Testing a local energy checked on a grid for a sum of exponentials

(a) A particle in three dimensions has H = −∇² + V with V = −20e^(−r) − 4e^(−3r) (ħ²/2m = 1). E₀ is its lowest energy. The ground state has no node, so work among s states. On u = rψ, with u(0) = 0, H acts as −u″ + Vu. Put z = 1 − e^(−r) ∈ (0, 1), so that z′ = 1 − z and V = −24 + 32z − 12z² + 4z³. Let C be the least value of Hξ/ξ at z = 1/4, 1/2 and 3/4, where ξ > 0 stands for u and has −ξ′/ξ = 4z − 2/(3z). Prove or refute the claim E₀ ≥ C.
(b) As in (a), with V = −36e^(−r) − 4e^(−3r) (which becomes −40 + 48z − 12z² + 4z³) and −ξ′/ξ = 6z − 1/z.

Bounds are rounded outwards (lower ones down, upper ones up), and in the proof C is rounded towards E₀. Gaps and percentages come from the rounded numbers as printed.

(a) The local energy is −24 + 32z − 12z² + 4z³ + (2/(3z²) − 2/(3z) + 4 − 4z) − (4/(9z²) − 16/3 + 16z²) = 2/(9z²) − 2/(3z) − 44/3 + 28z − 28z² + 4z³, with the values
  z = 1/4: 32/9 − 8/3 − 44/3 + 7 − 7/4 + 1/16 = −1219/144
  z = 1/2: 8/9 − 4/3 − 44/3 + 14 − 7 + 1/2 = −137/18
  z = 3/4: 32/81 − 8/9 − 44/3 + 21 − 63/4 + 27/16 = −10657/1296
so C = −1219/144 < −8.46. But as z → 1 it tends to 2/9 − 2/3 − 44/3 + 28 − 28 + 4 = −100/9, which is lower, so Barta's inequality with ξ does not give C.

For real W(r), integrating ‖u′ + Wu‖² by parts gives H = A†A + U, with A = d/dr + W and U = V + W′ − W² (it is enough to treat u that vanish near r = 0). As A†A ≥ 0, E₀ ≥ inf U, and a number lies under U if the difference can be written with no negative term. With W = a/z + bz + kz², U = −(a² + a)/z² + a/z − 2ab + b − 24 + (−2ak − b + 2k + 32)z − (b² + 2k + 12)z² + (4 − 2bk)z³ − k²z⁴, and inf U is largest near a = −0.892, b = 6.15 and k = −3.06. For W = −7/(8z) + 97z/16 − 49z²/16,
  W′ = 7/(8z²) − 7/(8z) + 97/16 − 195z/16 + 49z²/8 and W² = 49/(64z²) − 679/64 + 343z/64 + 9409z²/256 − 4753z³/128 + 2401z⁴/256
  U = 7/(64z²) − 7/(8z) − 469/64 + 925z/64 − 10913z²/256 + 5265z³/128 − 2401z⁴/256
  z²(U + 61/8) = 7/64 − 7z/8 + 19z²/64 + 925z³/64 − 10913z⁴/256 + 5265z⁵/128 − 2401z⁶/256 = (z − 1/5)²[z(z − 3/5)²(16721/640 − 2401z/256) + (47533/6400)(z − 1/2)² + 12431/128000 + 1883z/32000] + (1/4)(z − 7/20)² + 119/200000 + 11z/200000 ≥ 0
so E₀ ≥ −61/8 > −7.63. That exceeds C, so the claim is true here.

Upper bound. The mean energy of any trial state is at least E₀. The state u = z e^(−ar) has ⟨zⁿ⁺¹⟩/⟨zⁿ⟩ = (n + 3)/(2a + n + 3), and kinetic energy a(a + 1). So ⟨H⟩ = a(a + 1) − 24 + 96/(2a + 3) − 72/((a + 2)(2a + 3)) + 120/((a + 2)(2a + 3)(2a + 5)), which has a minimum near a = 1.46, and a = 3/2 gives E₀ ≤ 15/4 − 24 + 16 − 24/7 + 5/7 = −195/28 < −6.96.

So −7.63 ≤ E₀ ≤ −6.96, a gap of 9.2% of the binding energy. Numerically (uncertified) E₀ ≈ −7.291. On the same scale the lower bound misses it by 4.6%, and the upper by 4.5%. C ≈ −8.465 lies below the numerical E₀ by 16% of that scale.

(b) The local energy is −40 + 48z − 12z² + 4z³ + (1/z² − 1/z + 6 − 6z) − (1/z² − 12 + 36z²) = −1/z − 22 + 42z − 48z² + 4z³, with the values
  z = 1/4: −4 − 22 + 21/2 − 3 + 1/16 = −295/16
  z = 1/2: −2 − 22 + 21 − 12 + 1/2 = −29/2
  z = 3/4: −4/3 − 22 + 63/2 − 27 + 27/16 = −823/48
so C = −295/16 < −18.43. But at z = 1/10 it is −10 − 22 + 21/5 − 12/25 + 1/250 = −7069/250, which is lower, so Barta's inequality with ξ does not give C.

With W = a/z + bz + kz², U = −(a² + a)/z² + a/z − 2ab + b − 40 + (−2ak − b + 2k + 48)z − (b² + 2k + 12)z² + (4 − 2bk)z³ − k²z⁴, and inf U is largest near a = −0.905, b = 8.53 and k = −4.58. For W = −7/(8z) + 67z/8 − 35z²/8,
  W′ = 7/(8z²) − 7/(8z) + 67/8 − 137z/8 + 35z²/4 and W² = 49/(64z²) − 469/32 + 245z/32 + 4489z²/64 − 2345z³/32 + 1225z⁴/64
  U = 7/(64z²) − 7/(8z) − 543/32 + 743z/32 − 4697z²/64 + 2473z³/32 − 1225z⁴/64
  z²(U + 16961/1024) = 7/64 − 7z/8 − 415z²/1024 + 743z³/32 − 4697z⁴/64 + 2473z⁵/32 − 1225z⁶/64 = (z − 1/2)²[(z − 1/5)²[z(3231/64 − 1225z/64) + 13433/1280] + 317/32000 + 1271z/3200] + 1/512 ≥ 0
so E₀ ≥ −16961/1024 > −16.57. That exceeds C, so the claim is true here.

Upper bound. The state u = z e^(−ar) has ⟨zⁿ⁺¹⟩/⟨zⁿ⟩ = (n + 3)/(2a + n + 3), and kinetic energy a(a + 1). So ⟨H⟩ = a(a + 1) − 40 + 144/(2a + 3) − 72/((a + 2)(2a + 3)) + 120/((a + 2)(2a + 3)(2a + 5)), which has a minimum near a = 1.97, and a = 2 gives E₀ ≤ 6 − 40 + 144/7 − 18/7 + 10/21 = −326/21 < −15.52.

A more flexible state does better. Take u = (1 + 13z/2)φ with φ = z e^(−3r), so that u′/φ = 1/z + 9 − 65z/2. Averaging over the normalized φ², ⟨zⁿ⁺¹⟩/⟨zⁿ⟩ = (n + 3)/(n + 9), so ⟨1/z²⟩ = 28, ⟨1/z⟩ = 4, ⟨z⟩ = 1/3, ⟨z²⟩ = 2/15, ⟨z³⟩ = 2/33, ⟨z⁴⟩ = 1/33 and ⟨z⁵⟩ = 7/429. Then
  norm = ⟨1 + 13z + 169z²/4⟩ = 1 + 13/3 + 169/30 = 329/30
  kinetic = ⟨1/z² + 18/z + 16 − 585z + 4225z²/4⟩ = 28 + 72 + 16 − 195 + 845/6 = 371/6
  potential = ⟨−40 − 472z − 1078z² + 1876z³ − 455z⁴ + 169z⁵⟩ = −40 − 472/3 − 2156/15 + 3752/33 − 455/33 + 91/33 = −1192/5
and E₀ ≤ (371/6 − 1192/5)/(329/30) = −5297/329 < −16.10.

So −16.57 ≤ E₀ ≤ −16.10, a gap of 2.9% of the binding energy. Numerically (uncertified) E₀ ≈ −16.141. On the same scale the lower bound misses it by 2.7%, and the upper bounds −15.52 and −16.10 by 3.8% and 0.25%. C ≈ −18.438 lies below the numerical E₀ by 14% of that scale.